Zero-point energy of AlF₂ with the exact kinetic energy

In AlF₂, let ρ₁ and ρ₂ be the vectors from the central Al to the two F atoms, in units of 1.653 Å, and θ the angle between them. Put uᵢ = 1/|ρᵢ|, zᵢ = 1 − uᵢ and d = cos θ + 0.5. With the commonest isotopes and the centre of mass removed, in cm⁻¹,

H = −0.3247(∇₁² + ∇₂²) − (0.4782∇₁ + 0.4782∇₂)² + V₁ + V₂ + 0.3247(u₁² + u₂²)(24200d² − 1100d³) + W,
Vᵢ = 303000zᵢ² − 331000zᵢ³ + 8000000zᵢ⁶,
W = 15000z₁z₂ − 3900(z₁u₁d + z₂u₂d).

The potential was fitted to B3LYP/def2-TZVPP gradients near equilibrium, except for the sixth powers, which were added to keep each Vᵢ above most of its quadratic term. The rounded numbers define H. Bound the lowest of its levels E₀ ≤ E₁ ≤ … with zero angular momentum and no exchange symmetry imposed. All claims are about this model, not about experiment.

Bounds, including any figure marked "at least", are rounded outwards (lower ones down, upper ones up), and the coefficients of inequalities in the safe direction. Gaps and percentages come from the printed bounds.

Three steps lead to a solvable operator below H. The term with the sum of gradients is the central Al atom's kinetic energy, which is nonnegative and is dropped. By Sturm's theorem Vᵢ ≥ 248000zᵢ². And completing squares, 15000z₁z₂ ≥ −7500(z₁² + z₂²) and −3900zᵢuᵢd ≥ −4340zᵢ² − 2700·0.3247uᵢ²d².

At zero angular momentum ψ depends only on the lengths ρᵢ and on c = cos θ, and on ρ₁ρ₂ψ each −∇ᵢ² acts as −∂²/∂ρᵢ² + uᵢ²L², with L² = −∂_c(1 − c²)∂_c. What is left therefore separates, since both bonds see the same angular operator L² + 21500d² − 1100d³. Its lowest levels λ are at least 125.98, 377.98, 627.97 and 875.89, as found in Legendre polynomials with the potential among high degrees replaced by its minimum.

Each bond is then a Kratzer problem k(−∂²/∂ρ² + λu²) + Dz², with levels D(1 − g/n²) for g = D/k and n = v + ½ + √(g + λ + ¼), v = 0, 1, …. For Al–F, k = 0.3247 and D = 248000 − 7500 − 4340 = 236160, so g ≈ 727318 and the lowest has n − √g ≈ 0.574003 and an energy of at least 317.57. Adding the two bonds' energies at the same λ, for quanta (v₁, v₂, angular), gives E₀ ≥ 635.14 from (0, 0, 0), E₁ ≥ 798.4 from (0, 0, 1), E₂ ≥ 960.22 from (0, 0, 2) and E₃ ≥ 1120.62 from (0, 0, 3) (200 ms).

That bound on E₀ is 292 under the best upper bound below, or 32% of E₀. In the best trial state below (uncertified), the central atom's kinetic energy accounts for 182 of it, the lowered stretching curves for 72 and the cross terms for 20; the other 18 is gained by relaxing the state.

Temple's inequality needs a bound on E₁ above E₀ ≈ 927.3, and 798.4 is below it. Call the separable operator H₀. The levels of H₀ + t(H − H₀) rise with t, so a lower bound at one t holds at all larger t, and for H. If at some t a level's Ritz value is under the known bound on the next, Lehmann's method bounds that level and all lower ones from below. Starting from the separable state (0, 0, 3), with 520 functions (30 s):

t | known | Ritz value of the level beneath, at this t | new bounds
0.32 | E₃ ≥ 1120.62 | 1111.4 | E₂ ≥ 1111.4
0.82 | E₂ ≥ 1111.4 | 1097.8 | E₁ ≥ 1097.7

Now take ρ₁^741 exp(−740ρ₁) ρ₂^741 exp(−740ρ₂) (1 − cos θ)^70(1 + cos θ)^24 times a polynomial in ρ₁, ρ₂ and cos θ. All integrals are rational multiples of its norm (4.2 s). The Ritz energy ε is an upper bound, and with E₁ ≥ 1097.7 and the variance σ², Temple's lower bound is ε − σ²/(1097.7 − ε), provided that the denominator is positive.

degree | functions | ε | σ² | Temple's bound | gap/E₀
0 | 1 | 946 | 17440 | 830 | 13%
2 | 10 | 929 | 2335 | 914 | 1.6%
4 | 35 | 927.4 | 192.9 | 926.2 | 0.13%
6 | 84 | 927.257 | 14.37 | 927.172 | 0.0092%
8 | 165 | 927.252 | 1.765 | 927.240 | 0.0013%
10 | 286 | 927.2508 | 0.3074 | 927.2489 | 0.00020%

So 927.2489 ≤ E₀ ≤ 927.2508 for AlF₂. The harmonic frequencies of this H are 888.39, 740.80 and 232.60, and half their sum, 930.895, is too high by at least 3.6. The best state has ⟨zᵢ⟩ = 0.00256 and ⟨d⟩ = −0.0012, uncertified.

Gaps and ratios use the printed bounds unless stated. Intermediate decimals and uncertified values are each rounded from full precision, but the half sum and the gain from relaxing use the printed ones. The final lower bound is the row of degree 10.